The 4dπ level of FN¹⁵⁺ at R = 4 bohr

An electron in ℝ³ has H = −½Δ − 9/r_A − 7/r_B in atomic units, with A and B fixed 4 apart. In ξ = (r_A+r_B)/4 and η = (r_B−r_A)/4, 4dπ has axial angular momentum m = 1, one node in ξ and one node in η. We enclose the 4dπ eigenvalue E.

Bounds are rounded outwards (lower ones down, upper ones up). Gaps and percentages come from the printed numbers, unless stated otherwise.

At R = 0 the level is the 4d state of charge 16, at −8. 3pπ and 4dπ never cross, so at large R they end at −9/2 (n = 3 on A) and −49/18 (n = 3 on B), 4dπ with parabolic numbers n₁ = 1, n₂ = 0.

With E = −(1/8)p², 2r_Ar_B(H−E) splits into
X = −∂(ξ²−1)∂ + 1/(ξ²−1) + p²(ξ²−1) − 64ξ on ξ > 1 and Y = −∂(1−η²)∂ + 1/(1−η²) + p²(1−η²) − 8η on |η| < 1.
Let α be X's second eigenvalue, and β Y's second. Both grow with p, and they cancel at the p of 4dπ. So any p and λ with α ≥ λ ≥ −β prove E ≥ −(1/8)p², and the reverse inequalities prove the reverse.

For a lower bound take p = 6.15 and λ = −28.5, and put ν = 64/2p = 640/123 and x = 12.3(ξ−1). Expand in Laguerre functions, f = √x e^(−x/2) Σ cₖLₖ⁽¹⁾(x), whose squared norms go as the binomials C(k+1,1). X is the diagonal 24.6(k+1) − ν(ν−1) − 64, plus D†D with D = x d/dx + x/2 − 517/123, minus 6.15/(x+24.6). D†D is a sum of squares that link neighbouring k. The last term is −1/4 plus more squares, since f²x/(x+24.6) is the minimum of (f−d)² + xd²/24.6 over a second series d with coefficients dₖ. Dropping the squares that reach k ≥ 3 can only lower X + 28.5. It leaves a diagonal tail ≥ 40.7 and this form, exact in the proof and rounded here:
−33.02c₀² − 16.84c₁² + 48.54c₂² + (3.703c₀ + 2c₁)² + 2(2.703c₁ + 3c₂)² + 0.25(c₀ − d₀)² + 0.5(c₁ − d₁)² + 0.75(c₂ − d₂)² + 0.02033(d₀ − d₁)² + 0.06098(d₁ − d₂)².
Gaussian elimination, here and below on the exact form, gives the pivots 0.270 (d₀), −19.3 (c₀), 0.580 (d₁), 4.67 (c₁), 0.804 (d₂), 10.6 (c₂). Each negative one counts an eigenvalue under λ, and with one negative pivot, α ≥ −28.5.

On series Σ (2l+1)uₗPₗ⁽¹⁾(η) of associated Legendre functions, Y − 28.5 has the form Σ C(l+1,2)[(2l+1)(l²+l−36.5)uₗ² + 8(l+2)(uₗ−uₗ₊₁)² + 37.8225(l+2)(l+3)(uₗ−uₗ₊₂)²/(2l+3)]. Dropping the squares that reach l ≥ 8 leaves a tail ≥ 35.5 and this symmetric 7×7 band matrix:
l | diagonal | to l+1 | to l+2 | pivot
1 | 11.27 | −24 | −90.77 | 11.3
2 | −13.31 | −96 | −324.2 | −64.4
3 | 154.2 | −240 | −756.5 | 722
4 | 1003 | −480 | −1444 | 588
5 | 3448 | −840 | −2444 | 1586
6 | 5130 | −1344 | – | 812
7 | 11978 | – | – | 8050
With one negative pivot, β ≥ 28.5 and E ≥ −(1/8)(6.15)² ≥ −4.73.

For an upper bound keep every square, but set the coefficients with k ≥ 3 or l ≥ 8 to zero, which can only raise α and β. At p = 6.08, λ = −28.5 and ν = 100/19, X + 28.5 gives
−33.87c₀² − 19.10c₁² + 44.32c₂² + (3.763c₀ + 2c₁)² + 2(2.763c₁ + 3c₂)² + 3(1.763c₂)² + 0.25(c₀ − d₀)² + 0.5(c₁ − d₁)² + 0.75(c₂ − d₂)² + 0.02056(d₀ − d₁)² + 0.06168(d₁ − d₂)² + 0.1234d₂²,
with pivots 0.271 (d₀), −19.7 (c₀), 0.581 (d₁), 3.11 (c₁), 0.928 (d₂), −16.2 (c₂), so α < −28.5. Y − 28.5 gives Σ C(l+1,2)[(2l+1)(l²+l−36.5)uₗ² + 8(l+2)(uₗ−uₗ₊₁)² + 36.9664(l+2)(l+3)(uₗ−uₗ₊₂)²/(2l+3)]:
l | diagonal | to l+1 | to l+2 | pivot
1 | 9.219 | −24 | −88.72 | 9.22
2 | −20.65 | −96 | −316.9 | −83.1
3 | 135.0 | −240 | −739.3 | 567
4 | 963.3 | −480 | −1411 | 386
5 | 3375 | −840 | −2389 | 622
6 | 8823 | −1344 | – | −4109
7 | 19418 | – | – | 22514
With 2 negative pivots, β < 28.5 and E < −4.62.

Keeping N Laguerre and L Legendre terms, and tuning p, gives these bounds on E. The spreads are the distances between the two bounds on α, and on β, at the true p.
N | L | α spread | β spread | lower | upper | gap/(−E) | time
0 | 0 | – | – | −10.9 | none | – | 4 ms
3 | 3 | 0.2 | 21 | −7.49 | −4.44 | 65% | 7 ms
3 | 5 | 0.2 | 4 | −5.19 | −4.63 | 12% | 6 ms
3 | 7 | 0.2 | 0.1 | −4.691 | −4.656 | 0.75% | 5 ms
4 | 9 | 0.0005 | 0.002 | −4.66130 | −4.66109 | 0.0045% | 5 ms
5 | 11 | 1×10⁻⁷ | 1×10⁻⁵ | −4.66111416 | −4.66111324 | 2.0×10⁻⁵% | 7 ms
5 | 13 | 1×10⁻⁷ | 3×10⁻⁸ | −4.661113293 | −4.661113280 | 2.8×10⁻⁷% | 7 ms
The first row, with no squares, solves 8p + 32/p − 1024/p² = 66.25. With long cuts but one whole group of squares omitted, the bound is −8.38 without p²(1−η²) (80% too low), −6.20 without 8(1−η) (33% too low), −5.39 without D†D (16% too low) and −4.6646 without the differences of the dₖ (0.075% too low).

Uncertified, the eigenfunctions of X and Y for 4dπ have ⟨ξ⟩ = 1.377, ⟨ξ²⟩ = 1.981, ⟨η⟩ = −0.775 and ⟨η²⟩ = 0.633. So ⟨1/r_A⟩ = (1/2)(1.377 − 0.775)/(1.981 − 0.633) = 0.223, ⟨1/r_B⟩ = (1/2)(1.377 + 0.775)/(1.981 − 0.633) = 0.798. Their unrounded values give ⟨−½Δ⟩ = 2.94 and, by the virial theorem, dE/dR = 0.43.

Changing the number of ξ nodes from 1, cuts that reach a gap of 0.01% before rounding give:
level | ξ, η nodes | p | N | L | E
3dπ | 0, 1 | 8.2 | 3 | 11 | [−8.3682, −8.3679]
4dπ | 1, 1 | 6.1 | 4 | 9 | [−4.6613, −4.6610]
5dπ | 2, 1 | 5.0 | 5 | 8 | [−3.1598, −3.1594]
6dπ | 3, 1 | 4.3 | 7 | 8 | [−2.3427, −2.3426]
7dπ | 4, 1 | 3.8 | 8 | 8 | [−1.8180, −1.8179]
Written as −256/(2(n−δ)²), their midpoints have the quantum defects δ ≈ −0.911, −1.240, −1.365, −1.392 and −1.391.